Pairing of 19 active neutrons in the orbits above ¹³²Sn: quasi-spin bounds

Above a frozen core, the model keeps five levels (f7/2, p3/2, p1/2, h9/2, f5/2) at ε = 0, 0.9, 1.4, 1.6, 2 MeV, with room for 4, 2, 1, 5, 3 time-reversed pairs. Of the 19 neutrons, one in p3/2 stays unpaired (seniority 1), and its fixed energy 0.9 is left out. With p_j pairs in level j, and S₊ = Σ S_j₊ creating a pair in any state,
H = 1.8 p₂ + 2.8 p₃ + 3.2 p₄ + 4 p₅ − G S₊S₋, G = 0.15 MeV.
Bound the lowest energy E in this sector.

Bounds are rounded outwards (lower ones down, upper ones up), and the terms that go into them to the safe side. Gaps come from the printed numbers, unless stated otherwise.

Blocking leaves Ω = 4, 1, 1, 5, 3 places for 9 pairs. The levels are quasi-spins 2, 1/2, 1/2, 5/2, 3/2, with S_j₊S_j₋ = p_j(Ω_j − p_j + 1). The Fermi sea p = (4, 1, 1, 3, 0) gives E ≤ 14.2 − 0.15·(4·1 + 1·1 + 1·1 + 3·3) = 11.95. The total quasi-spin is ≤ 7, so its Casimir gives S₊S₋ ≤ 9·6 = 54 and E ≥ 14.2 − 0.15·54 = 6.1. The state φ that attains 54 fills each level to 9/14, and has energy (9/14)·32.6 − 8.1 ≤ 12.858.

Schur complement. The state φ draws 9 of 14 places without replacement, so its energy variance is (9·5/13)·[110.28/14 − (32.6/14)²] ≤ 8.4978. Orthogonal to φ the quasi-spin is ≤ 6, so S₊S₋ ≤ 8·5 and H ≥ 14.2 − 0.15·40 = 8.2. With φ's energy rounded down, the lower root of (12.8571 − E)(8.2 − E) = 8.4978 gives E ≥ 6.797.

Pair vibrations (RPA). Close the lowest four levels, with eleven pairs and energy 20.6. Let b = S_j₋/√Ω_j above and S_j₊/√Ω_j below. Then b†b is at most the number of excitations and [b, b†] ≤ 1, so Bogoliubov's sum of squares for true bosons, if stable, still bounds H from below. Give the bosons the coupling 0.04, and bound the other 0.11 of G by the Casimir. The modes solve
4/z + 1/(z − 1.8) + 1/(z − 2.8) + 5/(z − 3.2) + 3/(4 − z) = 1/0.04.
At z = 3.5196 the left side is at most 1.137 + 0.582 + 1.390 + 15.645 + 6.245 < 1/0.04, so this chemical potential is stable, and the roots below that are ≤ 0.1491, 1.8383, 2.8298 and 3.5196. Their shifts from the closed levels give the zero-point energy, and the two missing pairs count at the chemical potential, so E ≥ 20.6 − 2·3.5196 − (0.1491 − 0) − (1.8383 − 1.8) − (2.8298 − 2.8) − (3.5196 − 3.2) − 0.11·54 ≥ 7.084.

Two-level pieces. Write H as a sum of four pieces, each with one step of the spectrum and a share of G, so that E is at least the sum of their minima. With q pairs above level k, a piece is tridiagonal in q, for two quasi-spins that Perron–Frobenius makes maximal.
k | piece | quasi-spins | q | lowest ≥
1 | 1.8 q − 0.048 S₊S₋ | 2, 5 | 5 to 9 | 7.2106
2 | 1 q − 0.0405 S₊S₋ | 5/2, 9/2 | 4 to 9 | 2.5988
3 | 0.4 q − 0.021 S₊S₋ | 3, 4 | 3 to 8 | 0.5294
4 | 0.8 q − 0.0405 S₊S₋ | 11/2, 3/2 | 0 to 3 | −1.3342
Piece 1 has diagonal (7.368, 9.072, 10.968, 13.056, 15.336) and off-diagonal −0.048·(√120, √168, 12, √72). Shifted by −7.2106, its pivots are 0.157, 0.105, 0.0659, 0.814, 7.9 > 0.
Piece 2 has diagonal (2.8255, 3.6635, 4.6635, 5.8255, 7.1495, 8.6355) and off-diagonal −0.0405·(√125, √192, √189, √128, √45). Shifted by −2.5988, its pivots are 0.227, 0.160, 0.0999, 0.123, 2.84, 6.0 > 0.
Piece 4 has diagonal (−1.0935, −0.6175, 0.0205, 0.8205) and off-diagonal −0.0405·(9, √128, √105). Shifted by 1.3342, its pivots are 0.241, 0.165, 0.0801, 0.0057 > 0.
Summing all four, E ≥ 9.004.

Barta. No off-diagonal element of H is positive, so E is at least the least local energy Hψ/ψ of any ψ > 0. With the amplitude Π x_j^p_j on each placement of the 9 pairs, Hψ/ψ = Σ 2ε_j p_j − G[9 + (Σ p_j/x_j)(Σ (Ω_j − p_j) x_j)]. For x = 1, 0.681, 0.479, 0.37, 0.233, the five lowest of the 55 fillings p and the highest are
(0, 0, 1, 5, 3): 30.8 − 0.15·(9 + 28.4768·4.681) ≥ 9.455
(4, 0, 0, 2, 3): 18.4 − 0.15·(9 + 22.281·2.27) ≥ 9.463
(4, 1, 0, 1, 3): 17 − 0.15·(9 + 21.0467·1.959) ≥ 9.465
(4, 1, 1, 3, 0): 14.2 − 0.15·(9 + 15.6643·1.439) ≥ 9.468
(4, 1, 0, 4, 0): 14.6 − 0.15·(9 + 16.2793·1.548) ≥ 9.469
(1, 1, 1, 5, 1): 24.6 − 0.15·(9 + 22.3615·3.466) ≥ 11.624
So E ≥ 9.455.

The projected BCS state (S₁₊ + 0.57 S₂₊ + 0.35 S₃₊ + 0.28 S₄₊ + 0.18 S₅₊)⁹|blocked⟩/9! has a squared norm of about 0.00113, the t⁹ coefficient of (1 + t)⁴ (1 + 0.3249 t) (1 + 0.1225 t) (1 + 0.0784 t)⁵ (1 + 0.0324 t)³. It has ⟨p⟩ ≈ 3.79, 0.851, 0.667, 2.75, 0.943 and, from unrounded values, Σ 2ε_j⟨p_j⟩ ≤ 15.96451 and ⟨S₊S₋⟩ ≥ 41.02377, so E ≤ 15.96451 − 0.15·41.02377 ≤ 9.8110. Barta's least and greatest local energies Hψ/ψ for a converged ψ > 0 (55 components, 10 ms) give 9.8069 ≤ E ≤ 9.8070, with ⟨p⟩ ≈ 3.79, 0.852, 0.675, 2.76, 0.917. That upper bound is a gain of 2.143 MeV on the sea, of which this projected state misses 0.19%.

The column G = 0.15 gives the gap from each lower bound above to 9.8070, as a share of that gain. The other two use their own gains, and retuned, unrounded bounds.
method | G = 0.0375 | G = 0.15 | G = 0.6 | time
Casimir | 1059% | 173% | 33% | <1 ms
Schur | 1555% | 140% | 7.1% | <1 ms
bosons | 290% | 127% | 27% | 0.1 s
two-level pieces | 316% | 37% | 1.9% | 50 ms
Barta | 86% | 16% | 1.6% | 20 ms